Diffusion coefficient of a generalized exclusion process with up to 2 particles a site

Each site of an infinite chain holds 0 to 2 particles. Strings of adjacent sites change at these rates:
10 ⇌ 01: 2 both ways
11 ⇌ 02: 1 both ways
20 ⇌ 11: 1 both ways
21 ⇌ 12: 3 both ways
In equilibrium the sites are independent, and 0, 1, 2 have probabilities 1/3, 1/3, 1/3. Particles are conserved, so there is no gap: if nothing else is conserved, hydrodynamics predicts that a wave of small wave number k relaxes at the rate Dk². Bound the Green–Kubo coefficient D.

Bounds are rounded outwards (lower ones down, upper ones up). Percentages come from the printed bounds, and the one after “at least” is rounded down.

The density is 1, and the particle number's variance per site is χ = 2/3. By the Varadhan–Spohn formula, Dχ is the infimum of ΣPc(d + δG)². The sum is over the forward moves, of probability P, rate c and particle displacement d, and δG is the change in any weighted count G of local patterns. G = 0 gives Dχ ≤ (1/9)(2) + (1/9) + (1/9) + (1/9)(3) = 7/9, so D ≤ 7/6.

Upper bounds. Let N count a pattern, with * for any site. Scaling one count optimally removes b²/A, where b = ΣPc·d·δG and A = ΣPc·δG². For G = N(12) − N(21), the flux Pc splits by (d, δG) as (1, −1): 8/81, (1, 0): 28/81, (1, 1): 22/81, (1, 2): 5/81. The distinct gains from a pattern of up to 3 sites that contains no 0, alone or less its mirror image:
G | b | A | D ≤
N(12) | 4/27 | 28/81 | 1.072
N(112) | 4/81 | 160/729 | 1.150
N(122) | 4/81 | 112/729 | 1.143
N(12) − N(21) | 8/27 | 50/81 | 0.9534
N(112) − N(211) | 8/81 | 182/729 | 1.109
N(122) − N(221) | 8/81 | 146/729 | 1.094
Together, N(12) − N(21) and N(1*2) − N(2*1) have A = [[50,−16], [−16,56]]/81 and b = (8/27, 0). The weights −A⁻¹b = (−28/53, −8/53) remove b·A⁻¹b, and give D ≤ 0.9319.

Lower bounds. Take other reversible rates a, of either sign, on the same moves, such that forward minus backward rates in a window equal h(window less its last site) − h(window less its first). Then ΣPa·δG = 0 for every G, and Cauchy–Schwarz gives Dχ ≥ (ΣPad)²/Σ(Pa²/c).
With each rule padded to 2 sites, take a = 2 for 10→01, 5 for 11→02, 5 for 20→11, 3 for 21→12. Then h = 2[1] + 5[2], where brackets test a pattern. So Dχ ≥ (5/3)²/(55/9), and D ≥ 15/22.
With each rule padded to 4 sites, take a = 9 for 0100→0010, 11 for 0101→0011, 6 for 0102→0012, 11 for 1100→1010, 13 for 1101→1011, 8 for 1102→1012, 6 for 2100→2010, 8 for 2101→2011, 3 for 2102→2012, 8 for 0110→0020, 11 for 0111→0021, 14 for 0112→0022, 5 for 1110→1020, 8 for 1111→1021, 11 for 1112→1022, 2 for 2110→2020, 5 for 2111→2021, 8 for 2112→2022, 8 for 0200→0110, 5 for 0201→0111, 2 for 0202→0112, 11 for 1200→1110, 8 for 1201→1111, 5 for 1202→1112, 14 for 2200→2110, 11 for 2201→2111, 8 for 2202→2112, 5 for 0210→0120, 12 for 0211→0121, 8 for 0212→0122, 12 for 1210→1120, 19 for 1211→1121, 15 for 1212→1122, 8 for 2210→2120, 15 for 2211→2121, 11 for 2212→2122. Then h = 9[*1*] + 2[*11] − 3[*12] + 8[*2*] + 3[*21] + 6[*22] − 2[1*1] + 3[1*2] + 2[11*] − 6[111] − 12[112] + 3[12*] + 6[121] − 6[122] + 3[2*1] + 6[2*2] − 3[21*] − 12[211] − 6[212] + 6[22*] − 6[221] − 12[222]. So Dχ ≥ (4)²/(13057/486), and D ≥ 0.8933.

Optimizing over all patterns, or all such rates, within a window:
sites | independent choices of a | D ≥ | D ≤ | seconds
2 | 2 | 0.6818 | 0.9534 | <0.01
3 | 2 | 0.6818 | 0.9313 | 0.01
4 | 8 | 0.8939 | 0.9280 | 0.09
5 | 16 | 0.9020 | 0.9273 | 0.9
6 | 54 | 0.9212 | – | 0.4

So 0.9212 ≤ D ≤ 0.9273, a width of 0.66% of the upper bound. The uncorrelated estimate G = 0 is too high by at least 25%. With the same rates at other densities (a on 5 sites, G on 4):
density | bound from G = 0 | D ≥ | D ≤
11/91 | 1.551 | 1.519 | 1.522
5/13 | 1.228 | 1.090 | 1.101
21/13 | 1.591 | 1.427 | 1.447
171/91 | 2.229 | 2.188 | 2.194